Partition function of an Ising spin glass on a Möbius ladder of 9 rungs

Spins σ = ±1 on sites a to r have H = −ΣJσσ′ over 27 bonds.
J = 1: ab, ar, bc, bk, cd, cl, dm, en, gp, hi, ij, ir, jk, no, pq
J = −1: aj, de, ef, fg, fo, gh, hq, kl, lm, mn, op, qr
Bound ln Z at kT = 1.

Bounds are rounded outwards (lower ones down, upper ones up), and the gaps between them come from the printed numbers.

As a trial state, keep only the tree ab, ar, bc, de, ef, en, fg, gh, hi, hq, ir, jk, kl, lm, mn, no, pq. Correlations multiply along it, with t = tanh(1) = 0.7616, so the other bonds' J⟨σσ⟩ are: aj via rihgfenmlk, −t¹¹; bk via arihgfenml, t¹¹; cd via barihgfe, t⁹; cl via barihgfenm, −t¹¹; dm via en, t³; fo via en, t³; gp via hq, t³; ij via hgfenmlk, t⁹; op via nefghq, −t⁷; qr via hi, t³. Gibbs–Bogoliubov adds (4t³ − t⁷ + 2t⁹ − t¹¹)/T to 18 ln 2 + 17 ln cosh(1), so ln Z ≥ 21.591. Retuning the tree's correlations gives 22.584, with hi moving most, to 0.99.

If a random tree contains each bond with probability ρ, then H is the mean of tree models with couplings J/ρ, and convexity bounds ln Z from above. With the two trees
ab, ar, bc, cd, dm, ef, en, fg, hi, hq, ij, ir, jk, kl, mn, op, pq
ab, aj, bk, cl, de, ef, fg, fo, gh, gp, hi, hq, kl, lm, mn, no, qr
equally likely, ln Z ≤ 18 ln 2 + 7 ln cosh(1) + 10 ln cosh(2) ≤ 28.764. Over all 632,043 spanning trees, ρ is the effective resistance: 265/459 on aj, bk, cl, dm, en, fo, gp, hq, ir; 301/459 on ab, ar, bc, cd, de, ef, fg, gh, hi, ij, jk, kl, lm, mn, no, op, pq, qr. That gives 28.400.

Any n sites can hold Σρ ≤ n − 1, and within that limit the best ρ evens out |J|/ρ. The densest part is the whole graph, with Σ|J| = 27 for 17 tree bonds. So ln Z ≤ 18 ln 2 + 17 ln cosh(27/17) ≤ 28.389, whatever the signs.

Splitting Z by the relative signs of some spins merges them into one, which feels the sum of their fields. Each line bounds one branch's ln Z with its own best ρ, after any constant ΣJσσ′/T among the merged spins.
a = i: field b + h + 2r; 17 ln 2 + ln cosh(2) + 14 ln cosh(11/7) + ln cosh(1) ≤ 26.4298
a = −i: field b − h − 2j; 17 ln 2 + ln cosh(2) + 14 ln cosh(11/7) + ln cosh(1) ≤ 26.4298
a = i = k: field 2b + h + j − l + 2r; 16 ln 2 + 2 ln cosh(2) + 12 ln cosh(5/3) + ln cosh(1) ≤ 26.2771
a = i = −k: field h − j + l + 2r; 16 ln 2 + ln cosh(2) + 12 ln cosh(19/12) + 2 ln cosh(1) ≤ 24.4606
a = −i = k: field 2b − h − j − l; 16 ln 2 + ln cosh(2) + 12 ln cosh(19/12) + 2 ln cosh(1) ≤ 24.4606
a = −i = −k: field −h − 3j + l; 16 ln 2 + ln cosh(3) + 12 ln cosh(3/2) + 2 ln cosh(1) ≤ 24.5326
a = i = k = c: field 3b + d + h + j + 2r; 15 ln 2 + ln cosh(3) + ln cosh(2) + 10 ln cosh(8/5) + 2 ln cosh(1) ≤ 24.368
a = i = k = −c: field b − d + h + j − 2l + 2r; 15 ln 2 + 2 ln cosh(2) + 10 ln cosh(17/10) + 2 ln cosh(1) ≤ 24.312
a = i = −k = c: field b + d + h − j + 2l + 2r; 15 ln 2 + 2 ln cosh(2) + 10 ln cosh(17/10) + 2 ln cosh(1) ≤ 24.312
a = i = −k = −c: field −b − d + h − j + 2r; 15 ln 2 + ln cosh(2) + 10 ln cosh(8/5) + 3 ln cosh(1) ≤ 22.492
a = −i = k = c: field 3b + d − h − j; 15 ln 2 + ln cosh(3) + 10 ln cosh(3/2) + 3 ln cosh(1) ≤ 22.563
a = −i = k = −c: field b − d − h − j − 2l; 15 ln 2 + ln cosh(2) + 10 ln cosh(8/5) + 3 ln cosh(1) ≤ 22.492
a = −i = −k = c: field b + d − h − 3j + 2l; 15 ln 2 + ln cosh(3) + ln cosh(2) + 10 ln cosh(8/5) + 2 ln cosh(1) ≤ 24.368
a = −i = −k = −c: field −b − d − h − 3j; 15 ln 2 + ln cosh(3) + 10 ln cosh(3/2) + 3 ln cosh(1) ≤ 22.563
The table sums Z over these branches and those of further splits, giving each its own retuned tree for the lower bound. The spins are picked greedily for the upper bound, in an untimed search. Gaps are relative to ln Z − 18 ln 2, which by enumeration is 10.912.
spins merged | ln Z ≥ | ln Z ≤ | gap | time
ai | 22.583 | 27.123 | 42% | 0.2 s
aik | 22.908 | 26.683 | 35% | 0.3 s
aikc | 23.033 | 25.878 | 26% | 0.7 s
aikcm | 23.228 | 25.228 | 18% | 1 s
aikcme | 23.289 | 25.186 | 17% | 2 s
aikcmeg | 23.343 | 24.810 | 13% | 3 s
aikcmego | 23.384 | 23.457 | 0.67% | 3 s

Of nine rings of 4 bonds, abkj, ajir, bclk, cdml and fgpo are frustrated. Enumeration gives the levels −21 (×2), −19 (×28), −17 (×156), −15 (×572), … and ln Z = 23.389. Bethe's choice ρ = 1 gives 24.189, which the bounds already show to be too high. At other temperatures, without branching, ln Z is bounded as follows.
T | tree ≥ | exact | reweighted ≤
4 | 13.01 | 13.31 | 13.79
2 | 14.82 | 15.67 | 17.36
1/2 | 42.81 | 42.94 | 54.73
1/4 | 84.69 | 84.70 | 108.70